Order of two Bloch levels at Γ in a hexagonal lattice with space group P6₃/m

A particle in the infinite continuum has H = −∇² + V, with

V = 0.1 C₁ + 0.1 C₂ − 0.1 C₃ − 0.1 C₄
C₁ = cos x + cos y + cos(x − y)
C₂ = [sin x − sin y − sin(x − y)] sin z
C₃ = cos 2z
C₄ = [sin(2x − y) − sin(x − 2y) − sin(x + y)] sin z

The coordinates are the phases bᵢ·r of the cell's reciprocal basis, so ∇² = ∂x² + ∂x∂y + ∂y² + 0.5∂z², with energies in units of ħ²b₁²/2m. Reciprocal vectors G = (h, j, l) have integer entries, and |G|² = h² + hj + j² + 0.5l².

At Bloch vector k = (0, 0, 0), sector A is odd under (x, y, z) → (−x, −y, z + π) and (−x + y, −x, −z + π). Sector B is even under (−x + y, −x, −z + π), and odd under (−x, −y, −z). Bound their lowest levels, E_A and E_B, and Δ = E_B − E_A.

Bounds are rounded outwards (lower ones down, upper ones up), and each term in a sum's upper bound is rounded up. Percentages and bounds on Δ come from the printed numbers.

Term by term V ≥ −(0.1×3 + 0.1×3 + 0.1×1 + 0.1×3) = −1, and subdividing the cell proves V ≥ v = −0.335.

Sector A has symmetrized waves of kinetic energy 0.5, 1.5, 3, …, of which five are needed.

function | kinetic energy t | mean square
f₁ = cos z | 0.5 | 1/2
f₂ = [cos x + cos y + cos(x − y)] cos z | 1.5 | 3/4
f₃ = [sin x − sin y − sin(x − y)] sin 2z | 3 | 3/4
f₄ = cos 3z | 4.5 | 1/2
f₅ = [sin(2x − y) − sin(x − 2y) − sin(x + y)] sin 2z | 5 | 3/4

C₁f₁ = f₂
C₂f₁ = (1/2) f₃
C₃f₁ = (1/2) f₁ + (1/2) f₄
C₄f₁ = (1/2) f₅
Vf₁ = −0.05 f₁ + 0.1 f₂ + 0.05 f₃ − 0.05 f₄ − 0.05 f₅

So f₁ has energy θ = 0.5 − 0.05 = 0.45, and squared couplings (after normalization) w₂ = 0.1²×(3/2) = 0.015, w₃ = 0.05²×(3/2) = 0.00375, w₄ = 0.05² = 0.0025 and w₅ = 0.05²×(3/2) = 0.00375. Orthogonal to f₁, H ≥ t + v ≥ 1.5 − 0.335 = 1.165. By the Schur complement, any E below 1.165 with Σ w/(t + v − E) ≤ θ − E is a lower bound. At E = 0.426 the sum is 0.015/0.739 + 0.00375/2.239 + 0.0025/3.739 + 0.00375/4.239 ≤ 0.0203 + 0.0017 + 0.0007 + 0.0009 = 0.0236, and θ − E = 0.024, so E_A ≥ 0.426. Temple's inequality, with variance Σw = 0.025 and the second level at least 1.165, gives 0.45 − 0.025/0.715 ≥ 0.415. V averages 0.05 in f₂, so f₁ + u f₂ has energy (0.45 + 0.3 u + 2.325 u²)/(1 + 1.5 u²), and u = −0.09 gives E_A ≤ 0.437.

Sector B starts at t = 0.5, 1, 1.5, …, of which seven are needed.

function | t | mean square
g₁ = sin z | 0.5 | 1/2
g₂ = sin x − sin y − sin(x − y) | 1 | 3/2
g₃ = [cos x + cos y + cos(x − y)] sin z | 1.5 | 3/4
g₄ = sin(2x − y) − sin(x − 2y) − sin(x + y) | 3 | 3/2
g₅ = [sin x − sin y − sin(x − y)] cos 2z | 3 | 3/4
g₆ = sin 3z | 4.5 | 1/2
g₇ = [sin(2x − y) − sin(x − 2y) − sin(x + y)] cos 2z | 5 | 3/4

C₁g₁ = g₃
C₂g₁ = (1/2) g₂ − (1/2) g₅
C₃g₁ = −(1/2) g₁ + (1/2) g₆
C₄g₁ = (1/2) g₄ − (1/2) g₇
Vg₁ = 0.05 g₁ + 0.05 g₂ + 0.1 g₃ − 0.05 g₄ − 0.05 g₅ − 0.05 g₆ + 0.05 g₇

Here θ = 0.5 + 0.05 = 0.55, and w₂ = 0.05²×3 = 0.0075, w₃ = 0.1²×(3/2) = 0.015, w₄ = 0.05²×3 = 0.0075, w₅ = 0.05²×(3/2) = 0.00375, w₆ = 0.05² = 0.0025 and w₇ = 0.05²×(3/2) = 0.00375. E must stay below 1 − 0.335 = 0.665. At E = 0.48 the sum is 0.0075/0.185 + 0.015/0.685 + 0.01125/2.185 + 0.0025/3.685 + 0.00375/4.185 ≤ 0.0406 + 0.0219 + 0.0052 + 0.0007 + 0.0009 = 0.0693, and θ − E = 0.07, so E_B ≥ 0.48. Temple's inequality, with variance Σw = 0.04, gives 0.55 − 0.04/0.115 ≥ 0.202. V averages −0.1 in g₂, so g₁ + u g₂ has energy (0.55 + 0.3 u + 2.7 u²)/(1 + 3 u²), and u = −0.14 gives E_B ≤ 0.530.

So far 0.043 ≤ Δ ≤ 0.104, which already puts A lower. Now let P project on a sector's n functions of least kinetic energy, listed above or not. Ritz's upper bound ignores the rest. Schur's lower bound keeps the couplings to them, but lowers V to −0.335 among them. Aronszajn's lowers W = V + 0.335 ≥ 0 to WP(PWP)⁻¹PW, and also bounds the second level, which Temple's inequality needs.

sector | n | Ritz (upper) | Schur | Aronszajn | Temple | (upper − best lower)/splitting | time
A | 1 | 0.450 | 0.426 | 0.428 | 0.418 | 29% | 5 ms
A | 3 | 0.4348 | 0.4331 | 0.4331 | 0.4291 | 2.3% | 5 ms
A | 7 | 0.433333 | 0.433318 | 0.433318 | 0.433256 | 0.020% | 5 ms
A | 16 | 0.43331989 | 0.43331940 | 0.43331940 | 0.43331524 | 0.00065% | 5 ms
B | 1 | 0.550 | 0.480 | 0.489 | 0.305 | 82% | 4 ms
B | 3 | 0.5136 | 0.5073 | 0.5075 | 0.4721 | 8.2% | 16 ms
B | 7 | 0.5095 | 0.5080 | 0.5080 | 0.4952 | 2.0% | 5 ms
B | 17 | 0.5081670 | 0.5081616 | 0.5081616 | 0.5080549 | 0.0072% | 10 ms
B | 38 | 0.50816190 | 0.50816188 | 0.50816188 | 0.50816151 | 2.7×10⁻⁵% | 11 ms

Hence 0.07484199 ≤ Δ ≤ 0.07484250, and A is lower. Among all the levels at this k (uncertified), E_A is band 2 and E_B is band 3.

First-order perturbation theory gives Δ = 0.1. Second order gives 0.45 − 0.015/1 − 0.00375/2.5 − 0.0025/4 − 0.00375/4.5 ≈ 0.43204 for A, which is provably too low, by about 1.7% of |Δ|. For B it gives 0.55 − 0.0075/0.5 − 0.015/1 − 0.01125/2.5 − 0.0025/4 − 0.00375/4.5 ≈ 0.51404, which is provably too high, by about 7.9% of |Δ|.

Against E_B ≈ 0.508162, at n = 7 the Ritz value, 0.509461, is 0.001299 too high and the Schur bound, 0.508040, is 0.000122 too low. The omitted part of the state has mean kinetic energy 4.8 and mean potential 0.03 (uncertified), where the bound assumes −0.335. Giving every omitted function the least of their kinetic energies, 4.5, makes the Schur bound 0.507897, which multiplies its error by 2.2. Using the floor −1 instead makes the Schur bound 0.507754, which multiplies its error by 3.3.